The order of the low levels of He₂H₂⁴⁺ (line, R = 1.5 bohr)

Two electrons move in the continuum around fixed nuclei: He(1), He(2), H(1) and H(2) lie on a line in that order, with spacing R, where R = 1.5. In atomic units Ĥ = h₁ + h₂ + 1/r₁₂, with h = −∇²/2 − 2/r_He(1) − 2/r_He(2) − 1/r_H(1) − 1/r_H(2). Energies omit the nuclear repulsion, 1/1.5 + 2/1.5 + 4/1.5 + 2·2/3 + 2/4.5 ≈ 6.444. The point group is C∞v, of whose rotations about the z axis only multiples of 45° are used to sort the states. Levels are numbered 1¹Σ⁺, 2¹Σ⁺, … in each sector. How much of their order can be proved?

Bounds are rounded outwards (lower ones down, upper ones up). Gaps come from the printed numbers.

The states of h below −1.12 are counted by the eigenvalues above 1 of its Birman–Schwinger kernel. Expanding that in 1540 Sturmians, with a bound on the rest, shows that eigenvalue number 18 is at most 0.972, so there are only 17: 7×σ + 4×π + δ. Gaussian orbitals |i⟩ approximate those, and 5×σ + 3×π + δ more allow for correlation. Bounds on their residuals prove h ≥ Σ eᵢ|i⟩⟨i| − 1.12(1 − P), where P projects on all 30. These are the main ones used below, with their radius about the centre of charge, their mean inverse distance from each kind of centre (which shows where they sit) and their e:

orbital | √⟨r²⟩ | ⟨1/r_He(1)⟩ | ⟨1/r_He(2)⟩ | ⟨1/r_H(1)⟩ | ⟨1/r_H(2)⟩ | e
1σ | 1.13 | 1.02 | 1.74 | 0.58 | 0.31 | −4.457
2σ | 1.67 | 1.67 | 1.03 | 0.54 | 0.28 | −3.600
3σ | 1.89 | 0.44 | 0.73 | 1.22 | 0.73 | −2.709
1π | 1.79 | 0.58 | 0.73 | 0.49 | 0.30 | −2.262
4σ | 2.7 | 0.37 | 0.55 | 0.60 | 0.89 | −1.882

Without repulsion a configuration has its bare energy, the sum of its e. A state with an electron outside P is only known to lie above −4.457 − 1.12 = −5.577, a ceiling on every bound from these orbitals. Bazley's projection restores part of the repulsion: by Cauchy–Schwarz, 1/r₁₂ is at least the operator that is (Q r₁₂ Q)⁻¹ on a set Q of configurations and 0 elsewhere, so that replacement lowers every level. Here Q holds all 900 products, and the true Ĥ in the same space gives upper bounds (27 s). Each gap is relative to the level's distance below the one-electron ion at −4.456.

level | leading configuration (uncertified) | its bare energy | lower | upper | gap
1¹Σ⁺ | (1σ)² 92% | −4.457 − 4.457 = −8.914 | −7.981 | −7.932 | 1.4%
1³Σ⁺ | 1σ 2σ 98% | −4.457 − 3.600 = −8.057 | −7.461 | −7.449 | 0.40%
2¹Σ⁺ | 1σ 2σ 84% | −4.457 − 3.600 = −8.057 | −7.095 | −7.037 | 2.2%
2³Σ⁺ | 1σ 3σ 96% | −4.457 − 2.709 = −7.166 | −6.697 | −6.689 | 0.36%
3¹Σ⁺ | 1σ 3σ 71% | −4.457 − 2.709 = −7.166 | −6.628 | −6.589 | 1.8%
4¹Σ⁺ | (2σ)² 70% | −3.600 − 3.600 = −7.200 | −6.335 | −6.273 | 3.4%
1³Π | 1σ 1π 96% | −4.457 − 2.262 = −6.719 | −6.156 | −6.144 | 0.71%
1¹Π | 1σ 1π 91% | −4.457 − 2.262 = −6.719 | −6.081 | −6.058 | 1.4%
3³Σ⁺ | 1σ 4σ 77% | −4.457 − 1.882 = −6.339 | −5.949 | −5.934 | 1.0%
4³Σ⁺ | 2σ 3σ 76% | −3.600 − 2.709 = −6.309 | −5.900 | −5.889 | 0.77%
5¹Σ⁺ | 1σ 4σ 80% | −4.457 − 1.882 = −6.339 | −5.887 | −5.841 | 3.3%

The same calculation puts every other level at −5.799 or above, so exactly 5·1 + 1·2 + 4·3 + 1·6 = 25 states lie lower, counting each level's spin and spatial degeneracy. The proved order is 1¹Σ⁺ < 1³Σ⁺ < 2¹Σ⁺ < 2³Σ⁺ < 3¹Σ⁺ < 4¹Σ⁺ < 1³Π < 1¹Π < 3³Σ⁺ < 4³Σ⁺ < 5¹Σ⁺. Repulsion puts 3¹Σ⁺ below 4¹Σ⁺, although 1σ 3σ starts 0.034 above (2σ)².

Separate Temple–Lehmann bounds with correlated Gaussians narrow 1¹Σ⁺ to [−7.9367887, −7.9367087], 1³Σ⁺ to [−7.4501393, −7.4500468] and 1³Π to [−6.147075, −6.146220].

Where one configuration makes up at least half of both a triplet and a singlet of the same symmetry, the best of these enclosures test Hund's rule. The means are those of the pure configuration in each spin:

configuration | levels | ⟨r₁₂⟩ | ⟨1/r₁₂⟩ | singlet − triplet | lower level
1σ 2σ | 1³Σ⁺, 2¹Σ⁺ | 1.82, 1.19 | 0.625, 1.16 | [0.3550468, 0.4131393] | triplet
1σ 3σ | 2³Σ⁺, 3¹Σ⁺ | 2.34, 2.27 | 0.504, 0.637 | [0.061, 0.108] | triplet
1σ 1π | 1³Π, 1¹Π | 1.93, 1.73 | 0.607, 0.748 | [0.065220, 0.089075] | triplet
1σ 4σ | 3³Σ⁺, 5¹Σ⁺ | 2.93, 2.89 | 0.422, 0.505 | [0.047, 0.108] | triplet